Ground state of 18 particles with the Riesz repulsion 1/r² on a prolate spheroid

18 identical classical particles lie on the spheroid ρ² + (z/2)² = 1 (ρ is the distance from the z axis). Each of the 153 pairs adds v = 1/r², with r the straight-line distance. Enclose the lowest energy E₀ over all configurations.

Bounds are rounded outwards (lower ones down, upper ones up). Gaps come from the printed bounds.

The tangent in r² at r = 2.91 gives v ≥ 0.23618 − 0.013946r² (rounded outwards). All points lie in a ball of squared radius 4, so Σ_pairs r² ≤ 1296, and E₀ ≥ 18.0. A regular 18-gon at ρ = 1 has the distances 0.347, 0.684, 1, 1.286, 1.532, 1.732, 1.879, 1.97, 2. Unrounded, they give v = 8.29, 2.14, 1.00, 0.605, 0.426, 0.333, 0.283, 0.258, 0.250, so E₀ ≤ 243.

The best of 600 numerical descents (point group Cs), with its particles grouped by place on the meridian, and with distances and energies from the unrounded positions:
particles | ρ | z | azimuths φ (°) | nearest r | Σv within
1 | 0.129 | 1.983 | 180 | 0.95 | 0
2 | 0.69 | 1.447 | 48 312 | 0.95 | 0.961
2 | 0.807 | 1.182 | 137 223 | 1.076 | 0.827
4 | 0.97 to 0.99 | 0.25 to 0.51 | 0 78 180 282 | 1.1 to 1.18 | 2.717
4 | 0.97 to 0.99 | −0.5 to −0.33 | 39 124 236 321 | 1.1 to 1.14 | 2.706
4 | 0.68 to 0.82 | −1.46 to −1.13 | 0 94 180 266 | 0.95 to 1.09 | 4.360
1 | 0.105 | −1.989 | 180 | 0.95 | 0
Pairs between rows add 49.455. The total, verified and rounded up, gives E₀ ≤ 61.026.

Let K(x, x′) = Σ_m K_m(s, s′) cos m(φ − φ′), s being the place on the meridian. If each K_m is a positive semidefinite form in a few functions of s, then Σ_ij K, with i = j included, is a sum of squares. Subtracting it and sharing the one-body terms among the pairs gives E₀ ≥ 153 min [v − 2K(x, x′) + W(x) + W(x′)] with W = −K(x, x)/17. With functions adapted to the trial configuration above, a semidefinite program picks K at sampled positions, and the minimum is then bounded rigorously on small cells that cover all positions. Its dual, the relaxed optimum, is a pair distribution that no configuration need have. The table gives its (uncertified) particle count and mean z in zones cut midway between the rows above. Gaps are relative to 18a|v′(a)| = 30.3, with a = 1.09 the median nearest distance.
functions for m = 0, 1, … | relaxed optimum | lower bound | gap | seconds
5 2 1 | 0.97 at 1.84, 2.71 at 1.64, 1.45 at 1.2, 3.89 at 0.16, 3.86 at −0.16, 4.36 at −1.5, 0.76 at −1.85 | 48.1 | 43% | 6.8
7 4 2 1 | 1.41 at 1.91, 1.19 at 1.46, 2.79 at 1.15, 4 at 0.24, 3.17 at −0.29, 4.03 at −1.25, 1.41 at −1.91 | 56.40 | 15% | 7.3
9 7 5 3 2 | 1.05 at 1.99, 1.75 at 1.43, 2.37 at 1.15, 3.82 at 0.4, 3.83 at −0.39, 4.13 at −1.27, 1.05 at −1.99 | 60.501 | 1.7% | 7.9
12 10 9 7 5 4 2 | 0.93 at 1.99, 2.31 at 1.46, 1.77 at 1.11, 4.07 at 0.41, 3.83 at −0.42, 4.16 at −1.3, 0.93 at −1.99 | 60.876 | 0.50% | 12
13 12 12 11 10 8 7 5 3 1 | 1 at 1.97, 2.32 at 1.44, 1.71 at 1.12, 3.99 at 0.41, 3.91 at −0.41, 4.07 at −1.3, 1 at −1.98 | 60.918 | 0.36% | 24

A harmonic costs nothing on a thin ring where its own sum vanishes. On the trial's first row of 4, the unrounded angles give Σ_ij cos m(φ − φ′) = 0.18, 0.03, 1.42, 11, 3.06, 2.03, 3.97, 3, 3.54 for m = 1 to 9. Of the best kernel's gap of 0.108 (with shares from unrounded values), 23% is the trial's Σ_ij K, led by m = 7 (7%) and m = 3 (7%). Passing from sampled positions to whole cells loses 44%, and the rest is pairs above the minimum.

The number n of particles with |z| < 2 cos(3π/8) ≈ 0.765 is 8 in the trial and 7.84 in the best kernel's relaxed optimum. Adding up the table's zones by their means would give 7.90, but the cut runs through a zone. Once n is fixed, pairs with two, one or no particles there can have separate minima. For n = 8 a new kernel gives 28 × 0.398223 + 80 × 0.398186 + 45 × 0.39809 ≥ 60.919. One more kernel is made for n = 0 to 7 together and one for n = 9 to 18 together (61 s in all), and each n takes the best bound from any kernel, the earlier ones included:
n | E, at least
0 | 61.012
1 | 61.000
2 | 60.987
3 | 60.975
4 | 60.962
5 | 60.949
6 | 60.935
7 | 60.922
8 | 60.919
9 | 60.937
10 | 60.988
11 to 18 | 61.038
Bounds above 61.026 rule out all but n = 0 to 10 for a ground state. In all, 60.919 ≤ E₀ ≤ 61.026, a gap of 0.35% against the tangent's 142%.